³¹P in the d5/2–s1/2–d3/2 shell model with a Gaussian force

³¹P is modelled as seven protons and eight neutrons outside an inert ¹⁶O core, in the finite basis of the orbits 0d5/2, 1s1/2 and 0d3/2 at ε = 0, 0.9 and 5.1 MeV. They interact only through the force v exp(−r₁₂²/(0.8 b)²), for oscillator orbitals of length b, with v = −48, −32, 0 and 0 MeV in triplet-even, singlet-even, triplet-odd and singlet-odd states. Bound the ground-state energy E, the lowest of 44,133 levels.

Bounds are rounded outwards (lower ones down, upper ones up). Gaps come from the printed numbers.

Diagonal elements of the interaction V, in MeV:
d5/2–d5/2, J = 0…5: −1.87, −1.59, −0.57, −1.15, −0.30, −2.24
d5/2–s1/2, J = 2, 3: −0.83, −2.08 (T = 0) and −0.83, 0 (T = 1)
d5/2–d3/2, J = 1…4: −3.49, −1.78, −0.99, −2.24 (T = 0) and 0, −0.28, 0, −1.19 (T = 1)
s1/2–s1/2, J = 0, 1: −1.65, −2.47
s1/2–d3/2, J = 1, 2: −2.08, −1.25 (T = 0) and 0, −0.56 (T = 1)
d3/2–d3/2, J = 0…3: −1.25, −1.37, −0.33, −1.87
Between J = 0 pairs in d5/2, s1/2, d3/2, V ≈ [−1.87, −0.61, −1.53; −0.61, −1.65, −0.49; −1.53, −0.49, −1.25].

Average over all determinants of protons (d5/2)⁶ (s1/2)¹, neutrons (d5/2)⁶ (s1/2)². Pair counts times means of the unrounded V, isospin 0 then 1, are 21·(−1.7831) + 45·(−0.4932) for d5/2–d5/2, 9·(−1.5622) + 27·(−0.3472) for d5/2–s1/2 and 1.5·(−2.4696) + 1.5·(−1.6464) for s1/2–s1/2. With Σε = 2.7, this centroid gives E ≤ −86.54.

H is the sum over 105 pairs of V + (ε₁ + ε₂)/14, whose lowest eigenvalues, with their (J, T), are at least −4.923 (1, 0), −3.219 (0, 1), −2.999 (3, 0) and −2.782 (2, 0). So E ≥ 105·(−4.923) ≥ −516.92. By Sasaki's bound one pair state holds at most (15 − 1)/2 = 7 pairs, so filling the multiplets gives E ≥ 21·(−4.923) + 21·(−3.219) + 49·(−2.999) + 14·(−2.782) ≥ −356.89.

Minimizing ⟨H⟩ over two-body density matrices that obey necessary conditions gives a lower bound. Coupled to good angular momentum, the matrix has 63 entries, with ⟨T²⟩ ≥ 3/4. D, Q and G require ⟨O†O⟩ ≥ 0 for O = aa, a†a† and a†a, and T1 and T2 require ⟨O†O + OO†⟩ ≥ 0 for a†a†a† and a†a†a, in blocks labelled by the rank and isospin of O. Where a row's optimum clearly violates a block not yet imposed, one is named.
conditions | blocks, largest size | E ≥ | gap | violated eigenvalue | time
D | 10, 5 | −391.63 | 9555% | G(1, 0): −8.4 | 30 ms
DQ | 20, 5 | −178.37 | 2806% | G(1, 0): −3.0 | 60 ms
DG | 22, 8 | −96.52 | 216% | Q(3, 0): −0.16 | 80 ms
DQG | 32, 8 | −94.34 | 147% | T2(3/2, 1/2): −0.12 | 90 ms
+T1 | 45, 22 | −94.18 | 142% | T2(3/2, 1/2): −0.092 | 0.2 s
+T2 | 60, 66 | −92.68 | 94% | – | 1 s
From above, Hartree–Fock (0.2 s) gives −87.32 and diagonalization (44,133 states, 6 s) gives −89.70. So −92.68 ≤ E ≤ −89.70 MeV, with the lower bound from the +T2 row, whose own certificate isn't printed. Gaps to that upper bound are shares of 3.16 MeV, the trial state's gain below the centroid.

In the trial state, the DQG certificate's squares make up its gap of 4.64 MeV (G 82%, Q 18%, D under 1%). Of its 12 G blocks, these matter most. Listed, from unrounded values, are the lowest eigenvalue at the DQ optimum, the MeV lost if the block is dropped, its squares' value in the trial state, and the main transitions in its leading square.
block | eigenvalue | loss | value | transitions
(1, 0) | −2.98 | 7.8 | 0.75 | 45% d5/2→d5/2, 38% d3/2→d5/2, 14% s1/2→s1/2
(1, 1) | −0.75 | 5.4 | 1.31 | 51% d3/2→d5/2, 20% d5/2→d5/2, 14% s1/2→s1/2
(2, 1) | −0.66 | 1.8 | 0.60 | 29% d3/2→d5/2, 22% s1/2→d5/2, 19% d3/2→s1/2
(2, 0) | −2.45 | 1.5 | 0.42 | 54% d3/2→s1/2, 15% s1/2→d5/2, 12% d3/2→d5/2
(3, 0) | −2.83 | 1.4 | 0.52 | 55% d3/2→d5/2, 20% d3/2→d3/2, 18% d5/2→d5/2
(4, 0) | −1.37 | 0.062 | 0.08 | 84% d3/2→d5/2, 15% d5/2→d3/2
(0, 1) | −0.04 | 0.014 | 0.03 | 48% d3/2→d3/2, 45% d5/2→d5/2, 7% s1/2→s1/2
(3, 1) | −0.86 | 0.0054 | 0.08 | 24% d5/2→s1/2, 24% s1/2→d5/2, 21% d3/2→d3/2

The orbits' occupations (uncertified), and the number of pairs in the fullest J = 0 isotriplet, with I the total spin:
optimum | d5/2 | s1/2 | d3/2 | pairs | ⟨I²⟩
DQ | 8.22 | 2.78 | 4.00 | 24.60 | −318.7
DQG | 9.95 | 3.34 | 1.71 | 3.18 | 0.1
+T1 | 9.72 | 3.24 | 2.03 | 2.87 | 0.3
+T2 | 10.18 | 3.35 | 1.47 | 2.88 | 1.9
Hartree–Fock | 11.05 | 3.86 | 0.09 | 2.80 | 8.5
diagonalization | 10.49 | 3.81 | 0.70 | 2.82 | 8.8

With ⟨H⟩ ≤ −89.7 added, the last rung proves that the lowest state has, on average, 8.13 to 11.79 nucleons in d5/2, 1.44 to 4.00 in s1/2 and 0.09 to 3.68 in d3/2. So d5/2 holds at least 0.21 fewer than the 12 of simple filling.